Is there a gap in a qutrit chain with the moves 01 ↔ 20, 02 ↔ 10 and 11 ↔ 21 ↔ 22?

Each site of an infinite chain has the states |0⟩, |1⟩, |2⟩, and H = Σhᵢ, where hᵢ acts on 2 consecutive sites as P₁ + P₂ + P₃ + P₄, with orthogonal projectors on
P₁: |01⟩ − |20⟩
P₂: |02⟩ − 2|10⟩
P₃: |11⟩ − 2|21⟩ − |22⟩
P₄: |12⟩
Bound Δ, the infimum of the positive spectrum over all finite defects and domain walls between zero-energy states.

All bounds are rounded outwards (lower ones down, upper ones up). The percentage width comes from the printed bounds, as does the percentage after “at least”, which is rounded down.

The moves conserve the count N(1) + N(2). Up to period 3, the repeating pattern on which no term acts is 0.

Upper bounds. H maps a finite defect in such patterns only to other shapes and positions of it, and any positive level among these is at least Δ (z is the Bloch phase per step, tried at ±1). A search of hundreds of defects for low levels gave this example:
- …000 1 000… and …000 2 000… form a closed class, which travels in steps of 2. On it 10H = [[13,−5−4z⁻¹], [−5−4z,7]]. At z = 1 the lowest level is (10 − 3√10)/10 ≤ 0.0513168.

On 3 sites, h₁+h₂ splits the strings on which it acts into connected classes:
001 020 100: [[5,−5,0], [−5,7,−4], [0,−4,8]]/10, characteristic polynomial x(10x² − 20x + 9), eigenvalues 0, (10 − √10)/10, (10 + √10)/10
002 010 200: [[2,−4,0], [−4,13,−5], [0,−5,5]]/10, characteristic polynomial x(5x² − 10x + 3), eigenvalues 0, (5 − √10)/5, (5 + √10)/5
the 12 strings connected to 011: eigenvalues 0.00312, 0.0277, 0.296, 0.470, …
111 112 121 122 211 212 221 222: [[2,0,−2,−1,−2,0,−1,0], [0,7,0,0,0,−2,0,−1], [−2,0,10,2,0,0,0,0], [−1,0,2,7,0,0,0,0], [−2,0,0,0,5,0,0,−1], [0,−2,0,0,0,10,0,2], [−1,0,0,0,0,0,5,2], [0,−1,0,0,−1,2,2,2]]/6, characteristic polynomial (x − 1)⁴(36x² − 72x + 5)², eigenvalues (6 − √31)/6 (×2), 1 (×4), (6 + √31)/6 (×2)

A short certificate, checked exactly, is M = 0.51{h₁,h₂} + 0.4{h₂,h₃} + 0.09{h₃,h₄} + 0.6{h₁,h₃} + 0.4{h₂,h₄} + {h₁,h₄} + ΣᵢΣ_P aᵢ(P) Pᵢ ≥ 0, where h = ΣP:
projector | a₁, a₂, a₃, a₄ | 1 − Σa
P₁ | 0.35, 0.42, 0.17, 0.03 | 0.03
P₂ | 0.17, 0.46, 0.28, 0.06 | 0.03
P₃ | 0.2, 0.42, 0.3, 0.05 | 0.03
P₄ | 0.05, 0.47, 0.39, 0.06 | 0.03
The anticommutators have total weight 1 at each distance up to 3, as in H², and farther terms commute and have products ≥ 0. So the translates of M add up to at most H² − 0.03H, and Δ ≥ 0.03.

Lower bounds. Let εₘ be the least nonzero level of m consecutive terms with open ends. Terms more than 1 apart commute, so their products are ≥ 0, and ‖h‖ ≤ 1. Squaring the block and adding its translates, as Knabe did, then gives Δ ≥ (mεₘ − 1)/(m − 1), which no length below makes positive. More flexibly, a semidefinite program makes Σᵢⱼhᵢhⱼ/(m − |i − j|) − γΣhᵢ/m + Y⊗1 − 1⊗Y ≥ 0 on the block, where Y acts on the excited states of m − 1 terms, within each class of strings that they connect. Over all translates Y cancels and only distant products are missing, so H² ≥ γH and Δ ≥ γ.
m | largest matrix | εₘ ≥ | in the class of | unknowns in Y | γ | seconds
2 | 12 | 0.00311 | 011 | 4 | fails (≈ −0.94) | 0.02
3 | 32 | 0.00299 | 0011 | 120 | 0.05106 | 0.05
4 | 80 | 0.00284 | 00011 | 976 | 0.0513166 | 0.4
5 | 240 | 0.00272 | 000011 | – | not run | 0.05

What mattered at m = 4. Each version of that inequality is limited by a worst block state (uncertified), whose products at distance 0, 1, … add up to about the best γ, in units of its energy. With Y = 0 it has 2, 9, 52, 37% of its energy on successive terms, whereas Y forces equal shares.
version | % of its energy in the leading parts of h | products by distance | γ
Y = 0 | P₃: 35, P₂: 32, P₁: 22, P₄: 11 | 1.000, −1.409, 0.145, 0.003 | none
no products beyond distance 1 | P₁: 46, P₂: 37, P₃: 9, P₄: 8 | 1.000, −1.008 | none
full | P₁: 50, P₂: 50 | 1.0000, −0.9487, ≈0, ≈0 | 0.0513166

So 0.0513166 ≤ Δ ≤ 0.0513168, a width of under 0.001% of the upper bound. The level ε₅ ≤ 0.00273, with <1, 3, 12, 53, 32% of its energy on successive terms, lies at least 94% below Δ: the ends put it inside the bulk gap.